Zero-point energy of ⁹Be¹⁹F from local energies

The ²Σ⁺ state of ⁹Be¹⁹F, not rotating and with electron spin ignored, is modelled in cm⁻¹ on the whole line by

H = −8.935 d²/dx² + V, V = 42080y² − 3400y³ + 5100y⁴, y = 1 − e⁻ˣ < 1.

Here x = 1.8(r − 1.375) for a bond length r in Å, and the reduced mass 6.1126 u gives the kinetic coefficient K = 8.935. V was fitted to CCSD(T)/def2-TZVPP energies from 1.15 to 1.80 Å (rms error 10 cm⁻¹ about its unrounded minimum) and made to keep a single well outside that range; the rounded numbers define H.

Enclose the lowest eigenvalue E₀, and test the spectroscopic formulas for ⁹Be¹⁹F against it. All claims are about this model, not about experiment.

Bounds, including any figure marked "at least", are rounded outwards (lower ones down, upper ones up). Slacks and percentages come from the printed numbers.

Expanding, V = 42080(x² − 1.081x³ + 0.8257x⁴ + …). Perturbation theory then gives levels Y₀₀ + ωₑ(v + ½) − ωₑxₑ(v + ½)², with ωₑ = 2√(8.935·42080) = 1226.35199, ωₑxₑ = 8.50292 and Dunham's constant Y₀₀ = 0.48357.

A Morse curve D(y − η)² has levels (2v + 1)√(KD)(1 − η) − K(v + ½)². With D = 41513 and η = 0, V minus that curve is about 567y² − 3400y³ + 5100y⁴, which is at least 0 (lowest at y = 0.000). So

E₀ ≥ √(8.935·41513) − 8.935/4 ≥ 606.7.

For A = d/dx + W(y), H = K A†A + U with U = V − KW² + K(1 − y)dW/dy, so E₀ ≥ min U. A linear W repeats the Morse comparison. A term wy² in W would cancel the −3400y³ at w ≈ −2.77, and keeps U bounded below for |w| < √(5100/8.935) = 23.9. Take

W = −0.5402 + 68.7y − 2.76y²,
U ≈ 611.227 + 0.03109y − 67.75y² − 11.63y³ + 5032y⁴.

U has minima 611.003 at y = −0.081 and 610.995 at y = 0.083, so E₀ ≥ 610.99. That removes 89% of the Morse bound's slack. It is still 0.54 under the best upper bound below, 611.526453. In an uncertified grid solution the discarded K⟨A†A⟩ accounts for 0.0013 cm⁻¹, and the rest is the mean of U above the bound.

From above, take φ = exp(−68.24x − 68.8e⁻ˣ). Integrating by parts, 137.6⟨yⁿ⁺¹⟩ = (1.12 − n)⟨yⁿ⟩ + n⟨yⁿ⁻¹⟩, so ⟨y⟩ = 0.008140, ⟨y²⟩ = 0.0072745403, ⟨y³⟩ = 7.1784×10⁻⁵ and ⟨y⁴⟩ = 0.00015762. The kinetic energy is 8.935·68.24/2, and

E₀ ≤ ⟨H⟩ ≈ 304.86220 + 306.11266 − 0.24407 + 0.80387, at most 611.5347.

The local energy Hφ/φ ≈ 611.93 + 73.77y − 213.3y² − 3400y³ + 5100y⁴ has variance σ² = 33.508. Also V ≥ 41600(y − 0.0005)² − 1, which puts E₁ above 1806. Temple's inequality, E₀ ≥ ⟨H⟩ − σ²/(E₁ − ⟨H⟩), then lowers ⟨H⟩ by 33.508/(1806 − 611.5347) ≈ 0.02805, to E₀ ≥ 611.5066.

Now multiply φ by a polynomial F(y). Any positive ψ gives Barta's bound E₀ ≥ min Hψ/ψ, which is the factorization with W = −ψ′/ψ; a linear program chooses F for it. Temple's bound uses the F of lowest energy (Ritz's). Each slack is the distance below 611.526453, relative to the anharmonic shift |E₀ − ωₑ/2| = 1.65.

degree ≤ | Barta | slack | Temple | slack | Ritz (upper) | time
0 | 487.3 | 7530% | 611.5066 | 1.2% | 611.5347 | 100 ms
2 | 603.3 | 499% | 611.508 | 1.1% | 611.5344 | 400 ms
4 | 611.13 | 24% | 611.526440 | 0.00079% | 611.526455 | 500 ms
6 | 611.5239 | 0.15% | 611.526452 | 6.1×10⁻⁵% | 611.526453 | 800 ms
8 | 611.52619 | 0.016% | 611.526452 | 6.1×10⁻⁵% | 611.526453 | 1.2 s

Barta's certificate for degree ≤ 4 is F = 1 − 0.0199y + 0.035y² + 0.945y³ + 0.43y⁴. Its local energy dips to 611.139 at y = −0.084 and 611.140 at y = 0.082, while φ has an rms width of 0.085 in y. Sturm's theorem shows that neither F nor (H − 611.13)(Fφ)/φ has a root with y ≤ 1.

Barta's bound passes Temple's for φ alone at degree 6. For ⁹Be¹⁹F the best enclosure is 611.526452 ≤ E₀ ≤ 611.526453 cm⁻¹. Hence ωₑ/2 = 613.18 is too high by at least 1.6, ωₑ/2 − ωₑxₑ/4 = 611.050 is too low by at least 0.47 and ωₑ/2 − ωₑxₑ/4 + Y₀₀ = 611.53384 is too high by at least 0.0073.

Gaps and ratios use the printed bounds unless stated. Intermediate decimals and uncertified values are each rounded from full precision, but the tested formulas use the printed constants. The final lower bound is the table's at degree 6, and the worked certificates are lower rungs.